A lower bound from overlapping impurity models for the dication of 9,9′-bifluorenylidene in the Hubbard model

The neutral parent is C₂₆H₁₆, with the SMILES c1ccc2c(c1)C(=C1c3ccccc3-c3ccccc31)c1ccccc1-2. Its 26 carbons, numbered in that order, have one π orbital each, and the 31 bonds are 1–2–3–4–5–6, 7–8–…–20, 21–22–23–24–25–26, 1–6, 4–26, 5–7, 7–21, 8–20, 9–14, 15–20 and 21–26. The Hamiltonian is H = −t Σ hᵢⱼ + U Σ nᵢ↑nᵢ↓, where hᵢⱼ = Σσ (c†ᵢσ cⱼσ + h.c.) hops along a bond. Here t = 1 and U = 3, so energies are in units of t.

We bound E₀, the lowest energy of this finite lattice model with 24 π electrons, by writing H as small impurity models plus free electrons.

Bounds are rounded outwards (lower ones down, upper ones up). Gaps and their percentages come from the printed numbers.

The Hückel levels are −2.622, −2.404, −1.891 (twice), −1.662, −1.336, −1.308, −1.227, −1 (twice), −0.705 (twice), −0.511, 0.160, 0.793, 0.835, 1 (twice), 1.278, 1.317 (twice), 1.589, 2.033, 2.278 (twice) and 2.383, so 24 free electrons close a shell below a gap of 0.194. The best determinant found, which breaks spin symmetry with |n↑ − n↓| up to 0.56, gives −19.335 and a matrix-product state of bond dimension 320 gives E₀ ≤ −22.326. The difference, 2.991, serves as the correlation energy.

Let P be the spin-summed density matrix of free electrons at a temperature τ. For τ = 0.7, the best of seven tried for single atoms, the chemical potential is −0.24 and the occupations, each rounded from its full value, are 1.94, 1.91, 1.83 (×2), 1.77, 1.65, 1.64, 1.61, 1.50 (×2), 1.32 (×2), 1.19, 0.72, 0.37, 0.35, 0.29 (×2), 0.21, 0.20 (×2), 0.14, 0.08 and 0.05 (×3). In P, atom i is tied to just one other orbital, its bath fᵢ ∝ Σ Pᵢⱼcⱼ over j ≠ i. Since 3n↑n↓ = 1.5(n − 1)² + 1.5(n − 1), we take from H, for each atom, the two-orbital piece 1.5(nᵢ − 1)² − vΣσ(c†ᵢσfᵢσ + h.c.) + a(nᵢ − 1) + b(Σσ f†ᵢσfᵢσ − 1), with fᵢ normalized. What remains has no interaction, and the lowest energies of all the parts add up to a lower bound, although the fᵢ overlap. A piece's lowest energy is taken over all electron numbers. Below, fᵢ is row i of 100P, rounded and without its smallest entries, for the first of the equivalent atoms; v, a and b are tuned; and the slack is the piece's mean in the symmetry-averaged trial state less its bound.

atoms | fᵢ ∝ | v | a | b | energy ≥ | slack
1, 11, 18, 23 | 50c₆ + 49c₂ − 9c₄ − 4c₇ + 3c₃ + 2c₅ | 0.53 | 0.72 | 0.36 | −0.5684 | 0.108
2, 12, 17, 24 | 50c₃ + 49c₁ − 9c₅ − 4c₂₆ + 3c₆ + 2c₄ | 0.54 | 0.7 | 0.37 | −0.5812 | 0.102
3, 13, 16, 25 | 50c₂ + 46c₄ − 10c₆ − 4c₇ − 4c₂₁ − 4c₂₅ + 3c₁ + 3c₂₆ + 2c₅ | 0.51 | 0.7 | 0.33 | −0.5301 | 0.103
4, 14, 15, 26 | 46c₃ + 42c₅ + 41c₂₆ − 9c₁ − 4c₈ − 4c₂₂ − 4c₂₄ + 3c₂₅ + 2c₂ + 2c₆ − 2c₇ − 2c₂₁ | 0.61 | 0.73 | 0.44 | −0.6942 | 0.126
5, 9, 20, 21 | 46c₆ + 42c₄ + 42c₇ − 9c₂ − 4c₂₂ − 4c₂₅ − 3c₉ − 3c₂₀ + 2c₁ + 2c₃ + 2c₈ − 2c₂₁ − 2c₂₆ | 0.59 | 0.72 | 0.42 | −0.6615 | 0.131
6, 10, 19, 22 | 50c₁ + 46c₅ − 10c₃ − 4c₈ − 4c₂₁ − 4c₂₆ + 3c₂ + 3c₇ + 2c₄ | 0.51 | 0.72 | 0.34 | −0.5375 | 0.103
7, 8 | 43c₈ + 42c₅ + 42c₂₁ − 4c₁ − 4c₃ − 4c₁₀ − 4c₁₄ − 4c₁₅ − 4c₁₉ − 4c₂₃ − 4c₂₅ + 3c₆ + 3c₂₂ − 2c₄ + 2c₉ + 2c₂₀ − 2c₂₆ | 0.57 | 0.82 | 0.38 | −0.6356 | 0.122

The 26 pieces add up to at least −15.5628. H's one-body matrix less theirs has eigenvalues e = −2.54320, −2.31324, −1.82624 (twice), −1.62314, −1.33444, −1.30987, −1.25281, −1.08913 (twice), −0.94130 (twice), −0.93727, −0.93544, −0.93479 (twice), −0.92871 (twice), −0.91604, −0.89096, −0.88785, −0.81437, −0.52962, −0.31119 (twice) and −0.24903, and the remainder is Σ e(n − 1) over those orbitals, plus (U/2)(24 − 26) = −3. With 24 electrons Σ e(n − 1) is at least −7.581, so E₀ ≥ −3 − 7.581 − 15.5628 = −26.1438. The 26 pieces' slacks add up to 2.936, which is 77% of the 3.8178 between this and the upper bound. The pieces take so much hopping that the gap at the Fermi level shrinks from 0.194 to almost nothing in the remainder.

With P unrounded, τ sets how far the baths reach. A piece can also be a bond with its baths (orthogonalized to it and each other), any one-body terms and tuned shares of U. Each bound is found and verified in about 0.2 s for atoms and 0.9 s for bonds, and gaps are shares of the correlation energy.

τ | neighbours' share of Σ Pᵢⱼ², i ≠ j | E₀ ≥ from 26 atoms | gap | E₀ ≥ from 31 bonds | gap
0.1 | 87% | −27.618 | 177% | −24.910 | 86%
0.2 | 89% | −27.314 | 167% | −24.812 | 83%
0.3 | 91% | −27.000 | 156% | −24.683 | 79%
0.5 | 95% | −26.276 | 132% | −24.470 | 72%
0.7 | 97% | −26.032 | 124% | −24.341 | 67%
1 | 99% | −26.077 | 125% | −24.343 | 67%
2 | 99.9% | −26.513 | 140% | −24.630 | 77%

At τ = 0.7, the 46 connected triples with their baths (up to six orbitals, 48 s) give E₀ ≥ −23.479, a gap of 39%. Without baths, the bounds and gaps are −35.501 (440%) for atoms, −31.831 (318%) for bonds, −27.630 (177%) for triples and −25.678 (112%) for connected sets of four. At best, −23.479 ≤ E₀ ≤ −22.326. At other U, the best of those temperatures give:

U | best determinant | E₀ ≤ | τ | E₀ ≥ from atoms | gap | τ | E₀ ≥ from bonds | gap
1 | −29.920 | −30.307 | 0.3 | −31.394 | 281% | 0.1 | −30.882 | 149%
2 | −24.359 | −25.922 | 0.5 | −28.309 | 153% | 0.5 | −27.282 | 87%
4 | −15.875 | −19.454 | 1 | −24.246 | 134% | 1 | −21.909 | 69%
8 | −9.667 | −13.195 | 2 | −20.051 | 194% | 2 | −16.819 | 103%